Raising a lower bound with batches of operators: 9 electrons in 7 orbitals of the radical N[AsH] with its N–As bond stretched to 3.80 Å

The radical AsH₃N (SMILES N[AsH]), with its N–As bond stretched from 1.83 to 3.80 Å. Bond lengths in Å: N–H4 1.01. We keep 9 electrons in 7 atom-centred combinations of ROHF/def2-SVP orbitals of the doublet, and freeze the other 34. They are 1 = sp(N→H4), 2 = s(H4), 3 = p(N→As), 4 = p(As→N), 5 = s(As), 6 = sp(N), 7 = p(As).

Let a_p and b_p remove an up and a down electron from orbital p, and E_pq = a_p†a_q + b_p†b_q. Then H = Σ h_pq E_pq + ½ Σ (pq|rs) (E_pq E_rs − δ_qr E_ps) is defined by these rounded integrals, with h_pq = h_qp and (pq|rs) = (qp|rs) = (rs|pq). Any others are set to zero. That can drop small repulsion integrals, apart from their mean field, which we add to h. With that and the rounding, this H is only a model of the active space. Energies are in millihartree.
h11 = −3676, h22 = −2539, h33 = −3289, h44 = −2111, h55 = −2465, h66 = −3453, h77 = −2046, h12 = −432, h13 = −22, h14 = 4, h15 = 3, h16 = −180, h17 = −1, h23 = −6, h24 = −8, h25 = −3, h26 = −117, h27 = 1, h34 = 41, h35 = 6, h36 = −59, h37 = 1, h45 = −126, h46 = −6, h47 = 5, h56 = 4, h57 = 14, h67 = 4
(11|11) = 949, (11|22) = 531, (11|33) = 676, (11|44) = 153, (11|55) = 132, (11|66) = 637, (11|77) = 132, (22|22) = 782, (22|33) = 397, (22|44) = 130, (22|55) = 115, (22|66) = 367, (22|77) = 116, (33|33) = 662, (33|44) = 164, (33|55) = 141, (33|66) = 605, (33|77) = 140, (44|44) = 377, (44|55) = 380, (44|66) = 164, (44|77) = 340, (55|55) = 475, (55|66) = 142, (55|77) = 393, (66|66) = 753, (66|77) = 142, (77|77) = 396
(12|12) = 19, (13|13) = 66, (16|16) = 52, (23|23) = 7, (26|26) = 11, (34|34) = 2, (36|36) = 71, (45|45) = 73, (47|47) = 22, (57|57) = 79
(11|12) = 7, (11|16) = 40, (11|26) = 2, (11|34) = −18, (11|35) = −2, (11|36) = −8, (11|45) = 20, (11|56) = −2, (11|57) = −2, (22|12) = 36, (22|13) = −3, (22|16) = 25, (22|23) = −12, (22|24) = −4, (22|25) = −2, (22|26) = −41, (22|34) = −2, (22|36) = −10, (22|45) = 15, (33|12) = −9, (33|13) = 8, (33|16) = 13, (33|23) = 6, (33|26) = 15, (33|34) = −14, (33|35) = −2, (33|36) = 14, (33|45) = 23, (33|56) = −2, (33|57) = −2, (44|13) = 4, (44|23) = 4, (44|26) = 4, (44|34) = −4, (44|36) = 13, (44|45) = 12, (44|46) = −2, (55|13) = 3, (55|16) = −2, (55|23) = 3, (55|26) = 4, (55|34) = −7, (55|35) = −2, (55|36) = 10, (55|45) = −6, (55|46) = −4, (66|12) = −21, (66|13) = −14, (66|16) = 15, (66|23) = 5, (66|26) = 32, (66|34) = −13, (66|35) = −2, (66|45) = 23, (66|47) = −3, (66|56) = −2, (66|57) = −5, (77|13) = 3, (77|23) = 3, (77|26) = 3, (77|34) = −5, (77|36) = 9, (77|46) = −3
(12|16) = 5, (12|23) = −2, (12|26) = −5, (12|34) = 2, (12|36) = −3, (13|14) = −4, (13|16) = −3, (13|23) = 5, (13|24) = 2, (13|26) = −2, (13|36) = 32, (13|46) = −2, (14|36) = −2, (16|23) = −3, (16|26) = −7, (16|36) = −7, (23|36) = 7, (26|36) = 3, (34|45) = 3, (35|45) = −3, (36|45) = 3, (36|46) = −3, (45|56) = −2, (47|57) = 3

E₀ is the lowest energy of this finite-basis H for 9 electrons with total spin 1/2. ⟨H⟩ is linear in the moments γ_pq = ⟨E_pq⟩ and Γ(pq|rs) = ⟨E_pq E_rs⟩ − δ_qr γ_ps, the spin-free one- and two-electron reduced density matrices (RDMs). As H is real, we can take the state to be real, with γ_pq = γ_qp and Γ(pq|rs) = Γ(rs|pq) = Γ(qp|sr). Minimizing ⟨H⟩ over all values of the moments that meet a chosen set of necessary conditions is a semidefinite program, and gives a lower bound (the variational 2-RDM method, or bootstrap).

Our operators are the excitations E_pq, the triplet excitations M_pq = √6 b_p†a_q, the singlet pairs S_pq = b_q a_p + b_p a_q, the triplet pairs T_pq = √6 a_q a_p, the hole pairs S† and T†, and c_p = √2 a_p and c†. The square roots only clear fractions. Averaging a state over all directions of its spin leaves γ and Γ unchanged, so we always do so, for trial states too. Then γ and Γ determine the averages of our operators' products.

The N-representability conditions that we impose are:
- Sum rules, two for the number of electrons and one for the total spin: Σ γ_pp = 9, Σ_r Γ(pq|rr) = 8γ_pq and Σ Γ(pq|qp) = −24.
- Box bounds: 0 ≤ γ_pp ≤ 2, 0 ≤ Γ(pp|qq) ≤ 4, and any other γ is within ±1 and Γ within ±2.
- ⟨A†A⟩ ≥ 0 for each single operator A above.
- The square O†O has ⟨O†O⟩ ≥ 0 for every real combination O of the operators in a chosen basis, so that their moment matrix ⟨A†B⟩ is positive semidefinite. It has a block for each type of operator, and the constant 1 counts as type E. Complete blocks give the P (S, T), Q (S†, T†) and G (E, M) conditions.

This H is small enough to diagonalize, so we do that first. To make a trial state, we take the main kets of the exact lowest state, and optimize and round their amplitudes. This trial state, which we don't normalize, gives an upper bound. In its kets, pq creates the singlet pair a_p†b_q† + a_q†b_p†, pp creates a_p†b_p†, and a lone p creates a_p†.
ψ = 100|11 34 55 66 7⟩ + 97|12 34 55 66 7⟩ + 61|22 34 55 66 7⟩ + 48|11 47 55 66 3⟩ + 47|12 47 55 66 3⟩ + 30|22 47 55 66 3⟩ + 16|11 33 55 67 4⟩ + 15|12 33 55 67 4⟩ + 12|11 33 55 66 7⟩ + 12|12 33 55 66 7⟩ + 10|22 33 55 67 4⟩ + 9|11 44 55 66 7⟩ + 8|22 33 55 66 7⟩ + 6|11 33 47 55 6⟩ + 6|12 33 47 55 6⟩ + 6|13 24 55 66 7⟩ + 5|12 44 55 66 7⟩ + 4|11 27 55 66 4⟩ − 4|17 33 55 66 4⟩ + 4|22 33 47 55 6⟩ − 3|11 22 34 55 7⟩ − 3|11 26 34 55 7⟩ + 3|11 37 44 55 6⟩ + 3|12 37 44 66 5⟩ + 3|13 47 55 66 2⟩ − 3|27 33 55 66 4⟩ + 2|11 37 44 66 5⟩ + 2|12 37 44 55 6⟩ − 2|17 22 55 66 4⟩ − 2|22 35 44 66 7⟩ + |12 44 57 66 3⟩
Its energy is U ≈ −15895.971. The orbitals hold 1.20, 0.80, 1.03, 0.99, 2.00, 1.97 and 1.00 electrons, each rounded separately. By the gap we mean U minus the lower bound, and by a gain or loss a rise or fall of the lower bound. We also solve with complete blocks beforehand, and use that bound and E₀ to judge our progress and decide when to stop.

We start with these operators in the basis:
Complete blocks: E, S, T†
The bound is then −15967.9.

For a large molecule, one solve for each operator is too slow, so here we add batches of up to 6. A candidate is an operator or small group that would give its block a negative eigenvalue at the minimizer, and its square is that of the lowest eigenvector. In each round we shortlist up to 80 candidates, by cheap estimates that use ψ. Choices are made before rounding, and ties or very near ties are broken arbitrarily. Gains, losses and computed bounds follow from the rounded gaps, so a very small gain or loss shows as zero. Moments, matrix entries, weights and other diagnostics are each rounded from unrounded values, so they can disagree in the last digits, or show as zero when small. Numbers are computed in floating point unless they are called proved. Proved bounds are rounded outwards, and the windows between them come from the printed numbers. By the minimizer we mean the optimal moments, taken near their analytic centre if they aren't unique.

If a square averages to −v at the minimizer, forcing it up to zero should raise the bound by about kv²/2, where k is its stiffness. A new operator often gains more than that, since it allows other squares too. One extra solve gives the stiffness of every square: 1/k = gᵀ(∇²Φ)⁻¹g, where g is the gradient of that average with respect to the independent moments, and Φ = −μ Σ log det is the interior-point solver's barrier, summed over the blocks and scalar inequalities, at the central path's point with μ = gap/200.

Candidates can overlap, if they push the minimizer the same way. With C_ij = g_iᵀ(∇²Φ)⁻¹g_j, the overlap of two is C_ij/√(C_ii C_jj), and a batch's joint estimate is the maximum of w·v − wᵀCw/2 over weights w ≥ 0. We fill batches in several ways: by violation per operator, by estimate per operator, by whatever adds most to the joint estimate per operator, and by estimate within each of the two most promising blocks, if that gives a full batch that is new. To offset the factors √6, we divide the violations in blocks M, T and T† by 3 before comparing them. We then solve again for each batch and keep the best. The gains of single candidates and pairs are shown only for comparison, and the pairs are mostly those with the lowest and highest overlaps.

The dual solution is a certificate: it writes ⟨H⟩ as the bound plus nonnegative terms, such as weighted squares. A term's slack is its value in ψ, so the slacks add up to the gap and show where the bound, or ψ, falls short. In a tight certificate, an operator's square can therefore have a large weight only if the operator nearly annihilates ψ. A certificate's split into squares isn't unique, so squares that we quote in different places can come from different splits.

Round 1. The gap is 71.9.
Slack in each block or other part of the certificate, leaving out any that rounds to zero: single operators 2, E 55, S 13, T† 2.
The candidates in any of the batches:
add | lowest eigenvector of the enlarged matrix | eigenvalue −v | eigenvector's square in ψ | k | kv²/2 | gain
M11, M12 | 0.9 M12 − 0.5 M11 | −0.30 | 0.012 | 220 | 10 | 18.9
M21, M22 | 0.7 M21 − 0.7 M22 | −0.19 | 0.028 | 350 | 6.3 | 13.2
M41, M42 | 0.8 M42 − 0.6 M41 | −0.51 | 0.028 | 10 | 1.3 | 0.6
S33†, S66† | 0.7 S66† + 0.7 S33† | −0.63 | 0.007 | 64 | 13 | 10.3
S55†, S77† | 0.7 S55† + 0.7 S77† | −0.51 | 0 | 83 | 11 | 13.1
T14, T24 | 0.8 T24 − 0.6 T14 | −0.56 | 0.030 | 10 | 1.6 | 0.7
Some pairs of them:
one | other | overlap | gain from both
M11, M12 | M21, M22 | 0.55 | 21.9
M11, M12 | S33†, S66† | −0.06 | 29.7
M41, M42 | T14, T24 | 0.74 | 0.7
S33†, S66† | T14, T24 | −0.02 | 10.8
The batches:
filled by | candidates | sum of estimates | joint estimate | gain
most violated | S33†, S66†; S55†, S77†; T14, T24 | 25.6 | 26 | 24.0
highest estimates | S33†, S66†; S55†, S77†; M11, M12 | 34 | 35 | 42.7
best joint estimate | S33†, S66†; M11, M12; S55†, S77† | 34 | 35 | 42.7
block M only | M11, M12; M21, M22; M41, M42 | 17.6 | 13 | 22.5
We keep M11, M12, S33†, S55†, S66† and S77†. The operator M11 − 1.2 M12 takes an electron from the antibonding combination of sp(N→H4) and s(H4), φ1 − 1.2φ2 (where φ_p is orbital p), which holds only 0.02 electrons. So its square averages to only 0.10 in ψ, against 1.7 for M11 alone. The new certificate has M11 in the square of M12 − 0.61 M11, with weight 115, and its cross terms with M11 supply −422 of the coefficient −864 of γ12 in ⟨H⟩.

Round 2. The gap is 29.21.
Terms with most slack, taking at most one from each block: the square of E13 + 0.75 E63 + 0.55 E23 + 0.43 + … with weight 81 has 8; the square of S12 − 0.88 S11 − 0.2 S22 + 0.08 S13 + … with weight 107 has 2.5; the square of T13† + 0.9 T23† − 0.72 T36† − 0.16 T16† + … with weight 39 has 1.9.
The off-diagonal moments that lower the minimizer's energy most, relative to ψ, are Γ(45|45) = −0.18 (0.00 in ψ; coefficient 73 in ⟨H⟩, counting every term with this moment), Γ(13|31) = −0.76 (−0.67 in ψ; coefficient 66 in ⟨H⟩) and γ26 = 0.009 (−0.015 in ψ; coefficient −234 in ⟨H⟩).
The candidates in any of the batches:
add | eigenvector | −v | in ψ | k | kv²/2 | gain
M13 | 0.8 M12 − 0.5 M11 + 0.1 M13 | −0.024 | 0.022 | 1200 | 0.35 | 1.24
M21 | 0.7 M11 − 0.5 M12 + 0.4 M21 | −0.042 | 0.011 | 960 | 0.85 | 1.96
M22 | 0.8 M11 + 0.5 M22 − 0.4 M12 | −0.049 | 0.010 | 1100 | 1.3 | 2.81
M33 | 0.8 M12 − 0.5 M11 + 0.06 M33 | −0.011 | 0.010 | 7500 | 0.45 | 0.96
M41, M42 | 0.7 M42 − 0.7 M41 − 0.03 M11 + … | −0.58 | 0.035 | 3.5 | 0.59 | 0.50
M44 | 0.8 M12 − 0.5 M11 − 0.3 M44 | −0.33 | 0.26 | 5.2 | 0.28 | 0.51
S11† | 0.7 S66† + 0.6 S33† + 0.3 S11† − 0.03 S77† + … | −0.051 | 0.038 | 610 | 0.79 | 1.39
S13† | 0.9 S33† + 0.4 S13† − 0.3 S66† + 0.2 S55† + … | −0.050 | 0.041 | 190 | 0.24 | 0.27
S16† | 0.7 S33† + 0.7 S16† − 0.09 S77† + 0.08 S55† + … | −0.13 | 0.017 | 98 | 0.83 | 1.06
S23† | 0.8 S33† − 0.5 S66† − 0.3 S23† − 0.05 S77† + … | −0.054 | 0.035 | 200 | 0.29 | 0.27
S26† | 0.7 S33† + 0.6 S26† + 0.2 S66† − 0.03 S77† + … | −0.19 | 0.008 | 120 | 2.2 | 3.18
S36† | 0.8 S36† − 0.5 S77† − 0.3 S66† + 0.2 S33† + … | −0.073 | 0.0019 | 10 | 0.03 | 0.17
S44† | 0.7 S55† + 0.7 S44† + 0.1 S66† + 0.05 S33† + … | −0.35 | 0.021 | 58 | 3.6 | 6.56
S45† | 0.7 S33† + 0.7 S45† + 0.06 S77† − 0.04 S55† + … | −0.15 | 0.008 | 6.6 | 0.07 | 0.05
Some pairs of them:
one | other | overlap | gain from both
M21 | M22 | 0.78 | 2.93
M41, M42 | M44 | 0.90 | 0.66
M41, M42 | S11† | −0.03 | 1.84
S11† | S16† | −0.22 | 3.19
The batches:
filled by | candidates | sum of estimates | joint estimate | gain
most violated | S44†; S26†; S45†; S16†; M44; S36† | 7.01 | 6.2 | 11.11
highest estimates | S44†; S26†; M22; S16†; M21; S11† | 9.57 | 8.4 | 15.24
best joint estimate | S44†; S26†; M22; S11†; M33; S16† | 9.17 | 8.7 | 15.18
block S† only | S44†; S26†; S16†; S11†; S23†; S13† | 7.95 | 7.2 | 12.82
block M only | M22; M21; M33; M13; M41, M42 | 3.54 | 2.7 | 5.22
We keep M21, M22, S11†, S16†, S26† and S44†. The operator M21 + 1.2 M11 puts an electron into the bonding combination of s(H4) and sp(N→H4), φ2 + 1.2φ1, which already holds 1.98 electrons. So its square averages to only 0.051 in ψ, against 1.9 for M21 alone. The new certificate has M21 in the square of M12 + 0.94 M22 − 0.91 M21 − 0.62 M11, with weight 17.

Round 3. The gap is 13.97.
Slack by part: single operators 0.1, E 7.5, M 1.4, S 1.5, S† 1.2, T† 2.3.
The candidates in any of the batches:
add | eigenvector | −v | in ψ | k | kv²/2 | gain
M13 | 0.7 M22 + 0.5 M11 − 0.4 M12 − 0.1 M13 + … | −0.019 | 0.016 | 2200 | 0.40 | 0.93
M16 | 0.6 M22 + 0.5 M12 − 0.5 M21 − 0.04 M16 + … | −0.0034 | 0.0068 | 24000 | 0.14 | 0.20
M23 | 0.7 M22 − 0.5 M21 + 0.4 M11 + 0.1 M23 + … | −0.019 | 0.018 | 2000 | 0.36 | 0.81
M26 | 0.6 M12 + 0.5 M22 − 0.5 M21 + 0.03 M26 + … | −0.0036 | 0.0068 | 25000 | 0.16 | 0.22
M33 | 0.6 M22 + 0.5 M12 − 0.5 M21 + 0.1 M33 + … | −0.029 | 0.017 | 1900 | 0.80 | 1.28
M41, M42 | 0.8 M42 − 0.6 M41 − 0.06 M11 + 0.04 M12 + … | −0.53 | 0.028 | 2.1 | 0.29 | 0.43
M41, M42, M43 | 0.7 M42 − 0.6 M41 + 0.3 M43 − 0.07 M12 + … | −0.67 | 0.070 | 2.0 | 0.45 | 0.81
M43 | 0.6 M12 + 0.5 M22 − 0.4 M43 − 0.4 M21 + … | −0.11 | 0.083 | 24 | 0.15 | 0.43
M44 | 0.5 M22 − 0.5 M12 + 0.4 M11 + 0.3 M44 + … | −0.39 | 0.32 | 1.4 | 0.11 | 0.37
S12† | 0.6 S33† + 0.6 S11† + 0.4 S12† − 0.1 S44† + … | −0.13 | 0.003 | 110 | 0.93 | 1.72
S13† | 0.7 S66† − 0.6 S33† − 0.3 S13† − 0.2 S16† + … | −0.022 | 0.022 | 370 | 0.09 | 0.18
S22† | 0.7 S11† + 0.6 S33† − 0.3 S22† + 0.2 S77† + … | −0.035 | 0.0087 | 530 | 0.32 | 0.67
S23† | 0.7 S33† − 0.6 S66† + 0.3 S16† − 0.2 S23† + … | −0.033 | 0.024 | 370 | 0.20 | 0.28
S24† | 0.9 S33† + 0.3 S26† − 0.3 S66† + 0.2 S24† + … | −0.023 | 0.040 | 170 | 0.04 | 0.11
S34† | 0.7 S33† + 0.6 S44† − 0.3 S66† + 0.2 S34† + … | −0.052 | 0.0083 | 85 | 0.11 | 0.27
T14, T24 | 0.8 T24 − 0.6 T14 | −0.53 | 0.030 | 2.1 | 0.29 | 0.21
Some pairs of them:
one | other | overlap | gain from both
M13 | S23† | 0.41 | 1.12
M33 | S22† | −0.27 | 2.91
M41, M42 | M44 | 0.99 | 0.56
M44 | T14, T24 | 0.99 | 0.37
The batches:
filled by | candidates | sum of estimates | joint estimate | gain
most violated | S12†; M44; M41, M42; T14, T24 | 1.62 | 1.3 | 2.28
highest estimates | S12†; M33; M13; M23; S22†; S23† | 3.01 | 2.5 | 4.90
best joint estimate | S12†; M33; M41, M42, M43; M13 | 2.58 | 3.0 | 5.07
block S† only | S12†; S22†; S23†; S34†; S13†; S24† | 1.69 | 1.2 | 2.64
block M only | M33; M13; M23; M26; M43; M16 | 2.01 | 1.1 | 2.56
We keep M13, M33, M41, M42, M43 and S12†.

Round 4. The gap is 8.90.
Terms with most slack: the square of E63 + 0.93 E13 − 0.56 E22 + 0.84 + … with weight 64 has 1.7; the square of M22 − 0.67 M21 + 0.43 M11 − 0.21 M12 + … with weight 59 has 1.0; the square of T36† − 0.58 T13† − 0.52 T23† − 0.14 T12† + … with weight 44 has 0.7.
Off the diagonal, the energy is lowered most by Γ(34|66) = 0.51 (0.36 in ψ; coefficient −26 in ⟨H⟩), Γ(11|34) = 0.33 (0.23 in ψ; coefficient −36 in ⟨H⟩), Γ(13|31) = −0.72 (−0.67 in ψ; coefficient 66 in ⟨H⟩) and γ45 = 0.038 (0.027 in ψ; coefficient −252 in ⟨H⟩).
The candidates in any of the batches:
add | eigenvector | −v | in ψ | k | kv²/2 | gain
M14 | 0.6 M22 − 0.5 M12 − 0.5 M21 + 0.06 M14 + … | −0.0037 | 0.012 | 12000 | 0.08 | 0.19
M16 | 0.7 M22 − 0.6 M21 + 0.4 M12 − 0.04 M16 + … | −0.0039 | 0.0090 | 11000 | 0.08 | 0.31
M24 | 0.7 M22 + 0.4 M11 − 0.4 M21 − 0.05 M24 + … | −0.0041 | 0.013 | 10000 | 0.08 | 0.22
M26 | 0.6 M21 − 0.6 M22 − 0.4 M12 − 0.03 M26 + … | −0.0039 | 0.010 | 7200 | 0.05 | 0.28
M34 | 0.5 M12 − 0.5 M34 − 0.4 M21 + 0.4 M22 + … | −0.053 | 0.12 | 26 | 0.04 | 0.12
M64 | 0.7 M64 + 0.4 M22 + 0.3 M12 − 0.3 M43 + … | −0.049 | 0.065 | 31 | 0.04 | 0.08
M66 | 0.6 M22 + 0.5 M12 − 0.4 M42 + 0.3 M66 + … | −0.014 | 0.025 | 500 | 0.05 | 0.20
S22† | 0.7 S66† − 0.5 S22† − 0.4 S12† + 0.3 S11† + … | −0.028 | 0.0018 | 340 | 0.13 | 0.16
S23† | 0.6 S66† − 0.5 S16† − 0.4 S33† + 0.2 S23† + … | −0.013 | 0.0066 | 1100 | 0.09 | 0.23
S34† | 0.7 S33† + 0.6 S44† − 0.3 S66† + 0.2 S34† + … | −0.069 | 0.0075 | 77 | 0.18 | 0.30
S35† | 0.7 S35† + 0.6 S77† + 0.2 S44† + 0.1 S55† + … | −0.028 | 0.0040 | 11 | <0.01 | 0.04
S36† | 0.7 S36† − 0.5 S77† + 0.4 S44† − 0.1 S16† + … | −0.078 | 0.0091 | 11 | 0.03 | 0.29
S45† | 0.7 S45† + 0.7 S33† + 0.09 S26† + 0.05 S44† + … | −0.066 | 0.0074 | 10 | 0.02 | 0.05
S46† | 0.6 S66† + 0.5 S46† − 0.3 S77† − 0.3 S44† + … | −0.013 | 0.0055 | 150 | 0.01 | 0.04
Some pairs of them:
one | other | overlap | gain from both
M14 | M24 | 0.89 | 0.23
M16 | M26 | 0.93 | 0.36
M16 | M64 | 0.04 | 0.39
M64 | S45† | −0.14 | 0.13
The batches:
filled by | candidates | sum of estimates | joint estimate | gain
most violated | S36†; S34†; S45†; S35†; S22†; M34 | 0.40 | 0.39 | 0.94
highest estimates | S34†; S22†; M24; S23†; M16; M14 | 0.64 | 0.53 | 1.22
best joint estimate | S34†; S22†; M16; S23†; M14; M34 | 0.60 | 0.56 | 1.27
block S† only | S34†; S22†; S23†; S36†; S45†; S46† | 0.46 | 0.43 | 1.21
block M only | M24; M16; M14; M26; M66; M64 | 0.38 | 0.19 | 0.82
We keep M14, M16, M34, S22†, S23† and S34†.

Round 5. The gap is 7.63.
Slack by part: single operators 0.1, E 3.6, M 1.3, S 0.9, S† 0.5, T† 1.2.
The candidates in any of the batches:
add | eigenvector | −v | in ψ | k | kv²/2 | gain
M31 | 0.6 M11 + 0.5 M21 + 0.4 M12 − 0.06 M31 + … | −0.0052 | 0.018 | 650 | 0.01 | 0.04
M44, M61, M62 | 0.6 M62 + 0.4 M34 − 0.4 M61 + 0.3 M44 + … | −0.10 | 0.22 | 9.3 | 0.05 | 0.42
M53 | 0.9 M53 − 0.5 M34 + 0.06 M33 + 0.06 M43 + … | −0.050 | 0.11 | 5.5 | 0.01 | 0.01
M64 | 0.7 M64 − 0.4 M43 + 0.3 M22 + 0.3 M34 + … | −0.033 | 0.092 | 26 | 0.01 | 0.03
M66 | 0.6 M22 + 0.6 M12 − 0.3 M42 + 0.2 M66 + … | −0.0061 | 0.029 | 490 | 0.01 | 0.10
S13† | 0.7 S13† + 0.4 S44† + 0.4 S23† + 0.2 S11† + … | −0.019 | 0.0063 | 34 | 0.01 | 0.22
S14† | 0.7 S33† − 0.4 S66† − 0.3 S26† + 0.1 S14† + … | −0.0081 | 0.010 | 450 | 0.01 | 0.06
S35† | 0.7 S35† + 0.5 S77† + 0.4 S44† + 0.2 S33† + … | −0.037 | 0.0005 | 17 | 0.01 | 0.04
S36† | 0.7 S36† + 0.6 S44† − 0.2 S77† + 0.1 S34† + … | −0.051 | 0.0014 | 26 | 0.03 | 0.45
S45† | 0.7 S45† + 0.7 S33† + 0.07 S34† + 0.06 S44† + … | −0.055 | 0.0018 | 10 | 0.02 | 0.03
S46† | 0.7 S46† − 0.4 S33† − 0.3 S12† − 0.3 S11† + … | −0.016 | 0.0020 | 52 | 0.01 | 0.04
Some pairs of them:
one | other | overlap | gain from both
M53 | S35† | 0.08 | 0.05
M53 | S45† | 0.96 | 0.03
M64 | S36† | 0.61 | 0.47
S36† | S45† | −0.27 | 0.50
The batches:
filled by | candidates | sum of estimates | joint estimate | gain
most violated | S45†; S36†; S35†; S13†; M53; S46† | 0.09 | 0.08 | 0.71
highest estimates | S36†; M44, M61, M62; S45†; S14† | 0.11 | 0.12 | 0.94
best joint estimate | S36†; S45†; M44, M61, M62; S14† | 0.11 | 0.12 | 0.94
block S† only | S36†; S45†; S14†; S35†; S46†; S13† | 0.09 | 0.09 | 0.76
block M only | M44, M61, M62; M64; M66; M31 | 0.08 | 0.06 | 0.68
We keep M44, M61, M62, S14†, S36† and S45†.

With 30 operators added, the bound is −15902.66 and the gap is 6.69. We stop here, because little is left to gain in this way.

To judge what completing one block would gain, we can add up kv²/2 over the negative eigenvectors that it would have at the last minimizer:
block | lowest eigenvalue | Σ kv²/2 | gain
M | −0.081 | 0.07 | 0.53
S† | −0.037 | 0.05 | 0.37
T | −0.0072 | <0.01 | 0.03
Completing every block, which gives all of P, Q and G, would leave a gap of 5.72. Adding the T1 and T2 conditions as well, ⟨O†O + OO†⟩ ≥ 0 for every cubic O, would leave 2.538.

The sum-of-squares certificate for the conditions that we chose, rounded to rational numbers and verified in exact arithmetic, proves E₀ ≥ −15902.67. These are some of its main squares:
weight | operator | slack
544 | E22 + 0.71 E11 + 0.46 E33 − 3.2 + … | 0.6
269 | E11 + 0.73 E33 + 0.66 E66 − 3.17 + … | 0.4
94 | M22 − 0.63 M21 + 0.28 M12 + 0.16 M11 + … | 0.9
65 | S22 − 0.96 S12 + 0.31 S11 − 0.09 S24 + … | 0.4
45 | M12 − 0.92 M11 − 0.26 M21 + 0.13 M62 + … | 0.4
42 | S11† + 0.79 S16† − 0.78 S22† − 0.4 S26† + … | 0.2
The sum E11 + E22 counts the electrons in sp(N→H4) and s(H4) together, and that number fluctuates much less than its parts: its variance is 0.0040 in ψ, against 0.40 for E22 alone.
The operator M22 − 0.8 M21 takes an electron from the antibonding combination of s(H4) and sp(N→H4), φ2 − 0.8φ1, which holds only 0.02 electrons. So its square averages to only 0.052 in ψ, against 1.7 for M22 alone.
The operator S22 − 0.8 S12 takes an electron from the antibonding combination of s(H4) and sp(N→H4), φ2 − 0.8φ1, which holds only 0.02 electrons. So its square averages to only 0.030 in ψ, against 0.47 for S22 alone.

With the trial state, we have proved −15902.67 ≤ E₀ ≤ −15895.97, a window of 6.70. Our earlier diagonalization gave E₀ ≈ −15898.24, so the lower bound is off by 4.43 and the upper by 2.27.